One electron on the bare nuclei of C₃H₈O (SMILES CCCO)

The 12 nuclei of C₃H₈O are fixed by this idealized Z-matrix, in bohr and degrees:
C1
C2 C1 2.85
C3 C2 2.9 C1 112
O4 C3 2.7 C2 110 C1 180
H5 C1 2.05 C2 111 C3 60
H6 C1 2.05 C2 110 C3 180
H7 C1 2.05 C2 111 C3 −60
H8 C2 2.05 C1 110 H5 180
H9 C2 2.05 C1 110 H5 −60
H10 C3 2.05 C2 111 C1 −60
H11 C3 2.05 C2 111 C1 60
H12 O4 1.85 C3 108 C2 −60
One nonrelativistic electron in ℝ³ has H = −½Δ − Σ Zᵢ/rᵢ in atomic units. We enclose the deepest levels of this ion, C₃H₈O³³⁺.

Bounds are rounded outwards (lower ones down, upper ones up). Percentages come from the printed numbers.

Near a nucleus Z, the other 11 attract by Φ + U₁ + U₂ + …, where the multipole Uₗ has the angular mean square (Mₗrˡ)²/(2l+1), so M₁ is the field. Its 1s level should be near e = −Z²/2 − Φ. Distances are shown rounded, but all sums use them unrounded.
C1: Φ = 6/2.85 + 6/4.77 + 8/7.12 + 3×1/2.05 + 2×1/4.04 + 2×1/5.26 + 1/7.53 ≈ 6.958, so e ≈ −24.958. The fields, 0.74 from C2, 0.26 from C3, 0.24 from H5, 0.24 from H6 and 7 more, combine to M₁ = 1.05; M₂ = 0.228 and M₃ = 0.200.
C2: Φ = 6/2.85 + 6/2.9 + 8/4.59 + 2×1/4.06 + 1/4.04 + 2×1/2.05 + 2×1/4.11 + 1/4.89 ≈ 8.324, so e ≈ −26.324. The fields, 0.74 from C1, 0.71 from C3, 0.38 from O4, 0.24 from H8 and 7 more, combine to M₁ = 0.781; M₂ = 0.274 and M₃ = 0.222.
C3: Φ = 6/4.77 + 6/2.9 + 8/2.7 + 2×1/5.25 + 1/6.54 + 2×1/4.03 + 2×1/2.05 + 1/3.71 ≈ 8.565, so e ≈ −26.565. The fields, 1.1 from O4, 0.71 from C2, 0.26 from C1, 0.24 from H10 and 7 more, combine to M₁ = 0.895; M₂ = 0.337 and M₃ = 0.269.
O4: Φ = 6/7.12 + 6/4.59 + 6/2.7 + 2×1/7.73 + 1/8.62 + 2×1/4.99 + 2×1/3.87 + 1/1.85 ≈ 6.204, so e ≈ −38.204. The fields, 0.82 from C3, 0.29 from H12, 0.28 from C2, 0.12 from C1 and 7 more, combine to M₁ = 1.36; M₂ = 0.344 and M₃ = 0.170.

Cutting space into disjoint balls and their exterior, with Neumann conditions, lowers every level. For a nucleus alone in a ball of radius d, the slopes of hydrogen's regular s and p solutions at Zd give floors, in units of Z²: O (d = 1.1) has its first two levels above −0.501×64 and −0.151×64; C (d = 0.9) has its first two levels above −0.504×36 and −0.183×36; H (d = 0.6) has no level under −2.557. In O4's ball the others attract by at most Σ Z/(distance − 1.1) ≈ 6/6.02 + 6/3.49 + 6/1.6 + 2×1/6.63 + 1/7.52 + 2×1/3.89 + 2×1/2.77 + 1/0.75, which rounds up to 9.5. The exterior's potential is harmonic, so it is lowest on some ball's surface. For each ball, here are that attraction, the floors under its first two levels, and the floor under the potential on its surface.
ball | others | first | second | surface
C1 | 9.8 | −28.0 | −16.4 | −16.5
C2 | 11.9 | −30.1 | −18.5 | −18.6
C3 | 12.4 | −30.6 | −19.0 | −19.1
O4 | 9.5 | −41.6 | −19.2 | −16.8
H12 (the worst H) | 12.0 | −14.6 | – | −13.7
So at most 4 levels lie under ρ = −19.2, set by O4's second level, and the ground energy is at least −41.6, against −578 for the united atom.

With that count, Temple's lower bound lies about σ²/(−19.2 − e) under the energy of a trial function with variance σ². A plain 1s has σ² ≈ M₁²/Z² + 9M₂²/2Z⁴ + 45M₃²/Z⁶. The factor 1 + Σ Uₗ(1/(lZ²) + r/((l+1)Z)), over l ≤ L, cancels those multipoles and gains about 9M₁²/4Z⁴ + 15M₂²/2Z⁶ + 525M₃²/8Z⁸.
C1: σ² ≈ 1.05²/36 + 0.228²/288 + 0.200²/1037 ≈ 0.031, and with every remainder bounded it is at most 0.032, costing 0.032/5.76 = 0.0056. Polarizing gains 0.0019 + 8.4×10⁻⁶ + 1.6×10⁻⁶, and leaves σ² ≤ 0.00039, 9.8×10⁻⁵, 4.7×10⁻⁵ for L = 1, 2, 3.
C2: σ² ≈ 0.781²/36 + 0.274²/288 + 0.222²/1037 ≈ 0.017, and with every remainder bounded it is at most 0.018, costing 0.018/7.12 = 0.0025. Polarizing gains 0.0011 + 1.2×10⁻⁵ + 1.9×10⁻⁶, and leaves σ² ≤ 0.00036, 7.9×10⁻⁵, 1.9×10⁻⁵ for L = 1, 2, 3.
C3: σ² ≈ 0.895²/36 + 0.337²/288 + 0.269²/1037 ≈ 0.023, and with every remainder bounded it is at most 0.023, costing 0.023/7.37 = 0.0031. Polarizing gains 0.0014 + 1.8×10⁻⁵ + 2.8×10⁻⁶, and leaves σ² ≤ 0.00054, 0.00013, 3.0×10⁻⁵ for L = 1, 2, 3.
O4: σ² ≈ 1.36²/64 + 0.344²/910 + 0.170²/5825 ≈ 0.029, and with every remainder bounded it is at most 0.029, costing 0.029/19.0 = 0.0015. Polarizing gains 0.0010 + 3.4×10⁻⁶ + 1.1×10⁻⁷, and leaves σ² ≤ 0.00018, 1.5×10⁻⁵, 8.6×10⁻⁶ for L = 1, 2, 3.

Lehmann's method treats the 4 functions together: if (H−λ)(H−ρ) is negative on the span of m of them, m levels lie between λ and ρ. Terms between sites are bounded by Cauchy–Schwarz. This and Ritz's upper bounds take 0.7 s of interval arithmetic. The table has each level's enclosure without polarization, its widths before rounding as L grows, and the best enclosure.
level | near | L=0 | widths at L=1, 2, 3 | best | width/Φ
1 | O4 | [−38.2059, −38.2043] | 9×10⁻⁶, 7×10⁻⁷, 4×10⁻⁷ | [−38.2053342, −38.2053337] | 8×10⁻⁶%
2 | C3 | [−26.5682, −26.5650] | 7×10⁻⁵, 2×10⁻⁵, 5×10⁻⁶ | [−26.566419, −26.566414] | 6×10⁻⁵%
3 | C2 | [−26.3269, −26.3243] | 5×10⁻⁵, 1×10⁻⁵, 3×10⁻⁶ | [−26.325455, −26.325450] | 6×10⁻⁵%
4 | C1 | [−24.9636, −24.9581] | 7×10⁻⁵, 2×10⁻⁵, 8×10⁻⁶ | [−24.960097, −24.960088] | 0.0001%

The C levels spread over at least 1.60, from C3 up to C1. To more digits C1's e is in [−24.9581661, −24.9581660], so level 4 lies between 0.00192 and 0.00194 below it. The balls' −41.6 was 8.9% too low.